Delsarte–Yudin bounds for 37 pure states on ℂP² with the Riesz repulsion 1/√r

N = 37 pure states of a system with 3 levels act as classical particles. Unit vectors x and y have the distance r = √(1 − |⟨x,y⟩|²). The energy E sums 1/√r over all 666 pairs, and E₀ is its minimum.

Bounds are rounded outwards (lower ones down, upper ones up). Gaps come from the printed bounds, and shares of the gap are rounded so that they add up.

With t = |⟨x,y⟩|², a pair has f(t) = 1/(1 − t)^(1/4). The zonal polynomials of ℂP² are P₁ = (3t − 1)/2, P₂ = (10t² − 8t + 1)/3, P₃ = (35t³ − 45t² + 15t − 1)/4, P₄ = (126t⁴ − 224t³ + 126t² − 24t + 1)/5, P₅ = (462t⁵ − 1050t⁴ + 840t³ − 280t² + 35t − 1)/6, … By the addition theorem, each structure factor S_k = 1 + (2/37) Σ_pairs P_k(t) is a sum of squares. For h = Σ c_k P_k,
E = 684.5 c₀ − 18.5 h(1) + Σ_pairs (f − h) + 18.5 Σ_(k≥1) c_k S_k,
so E₀ ≥ 684.5 c₀ − 18.5 h(1) if h ≤ f and c₁, c₂, … ≥ 0.

Where should h touch f? The uniform moments are ⟨t^j⟩ = 1/3, 1/6, 1/10, 1/15, 1/21, … If S₁ to S_m vanished, a particle's 36 partners would have Σ t^j = 37⟨t^j⟩ − 1 = 34/3, 31/6, 27/10, 22/15, 16/21, … up to j = m. Rule m, the Gauss or Radau quadrature for these sums, puts w partners at each root t of a polynomial. As f's derivatives are nonnegative, its Hermite interpolant there is an h ≤ f. Each has c_k ≥ 0, and proves E₀ ≥ 18.5 Σ w f. The last column is the rule's own 1 + Σ w P_(m+1)(t), which no real configuration can make negative. All entries are calculated from the unrounded t and w.
m | polynomial | t (w) | f(t) | lower bound | S_(m+1)
1 | 54t − 17 | 0.315 (36) | 1.099 | 732.0 | −5.3
2 | t(68t − 31) | 0 (11.14), 0.456 (24.86) | 1.000, 1.164 | 741.57 | −3.0
3 | 280t² − 188t + 19 | 0.124 (19.78), 0.547 (16.22) | 1.034, 1.219 | 744.109 | −0.11
4 | t(95t² − 65t + 7) | 0 (0.88), 0.134 (19.2), 0.550 (15.92) | 1.000, 1.037, 1.221 | 744.146 | 3.3
At m = 5, 35t³ + 315t² − 225t + 23 has a root outside (0, 1). Rule 4 has S₆ = 0.70, S₇ = −0.35, S₈ = 1.7, S₉ = 0.92, S₁₀ = 1.5.

For an explicit h of degree 4, round the nodes to 0, 0.15, 0.15, 0.55, 0.55 (doubled where h is tangent). Calculated unrounded and shown to 6 decimals, f's divided differences are
order 0: 1, 1.041466, 1.041466, 1.220947, 1.220947
order 1: 0.276443, 0.306314, 0.448702, 0.678304
order 2: 0.199139, 0.355971, 0.574005
order 3: 0.285148, 0.545087
order 4: 0.472616
h = 1 + 0.276443t + 0.199139t(t − 0.15) + 0.285148t(t − 0.15)² + 0.472616t(t − 0.15)²(t − 0.55)
= 1 + 0.247139t + 0.202211t² − 0.116576t³ + 0.472616t⁴
= 1.135932 + 0.37001 P₁ + 0.197993 P₂ + 0.082701 P₃ + 0.018755 P₄.
Here f − h = t(t − 0.15)²(t − 0.55)² f⁽⁵⁾(ξ)/120 ≥ 0, h(1) = 1.80539 and E₀ ≥ 744.14.

Rule 4 violates S₇ ≥ 0. Linear programs go further, with h ≤ f proved in interval arithmetic.
degree | k > 4 held at S_k ≈ 0 | nearest shells t (w) with w ≥ 0.01, uncertified | lower bound | next S_k ≤ −0.002 (k ≤ 18) | seconds
7 | 7 | 0.095 (10.36), 0.167 (9.84), 0.551 (15.8) | 744.151 | – | 0.07

The best of 1000 numerical descents has, numerically, 21 kinds of site, with t from 0.025 to 0.673. Its verified energy gives 744.151 ≤ E₀ ≤ 744.294. Random positions average 761.14, so the correlation energy (the amount that the upper bound saves) is 16.85. Relative to the correlation energy, the gap is 73% at degree 1, 16% at 2, 1.1% at 3, 0.88% at 4 and 0.85% at 7.

Of the remaining gap of 0.143, Σ (f − h) supplies 30.2% (all shares are uncertified, and from unrounded values). Here the trial's pairs are assigned to the relaxed optimum's nearest shell in t:
r | partners, relaxed | partners, trial | share of gap
0.670 | 15.8 | 16.11 | 29.0%
0.913 | 9.84 | 7.68 | 0.9%
0.951 | 10.4 | 12.22 | 0.3%
The S_k supply 69.8%. Forbidding P_k at degree 7 adds the last column to the relative gap. A 0 means zero within the solvers' tolerance.
k | c_k | relaxed S_k | trial S_k | share of gap | loss
1 | 0.371 | 0 | 3.4×10⁻⁶ | under 0.1% | 380%
2 | 0.199 | 0 | 0.00090 | 2.3% | 61%
3 | 0.0845 | 0 | 0.010 | 11.0% | 15%
4 | 0.0198 | 0 | 0.20 | 51.4% | 0.18%
5 | 0 | 3.3 | 3.0 | 0% | 0
6 | 0 | 0.53 | 0.47 | 0% | 0
7 | 0.00118 | 0 | 0.33 | 5.1% | 0.029%

No slack term can exceed the gap, so a ground state has every r ≥ 0.32 (by interval bounds on the last f − h; the trial's least is 0.572) and S₁ ≤ 0.143/(18.5c₁) ≤ 0.021.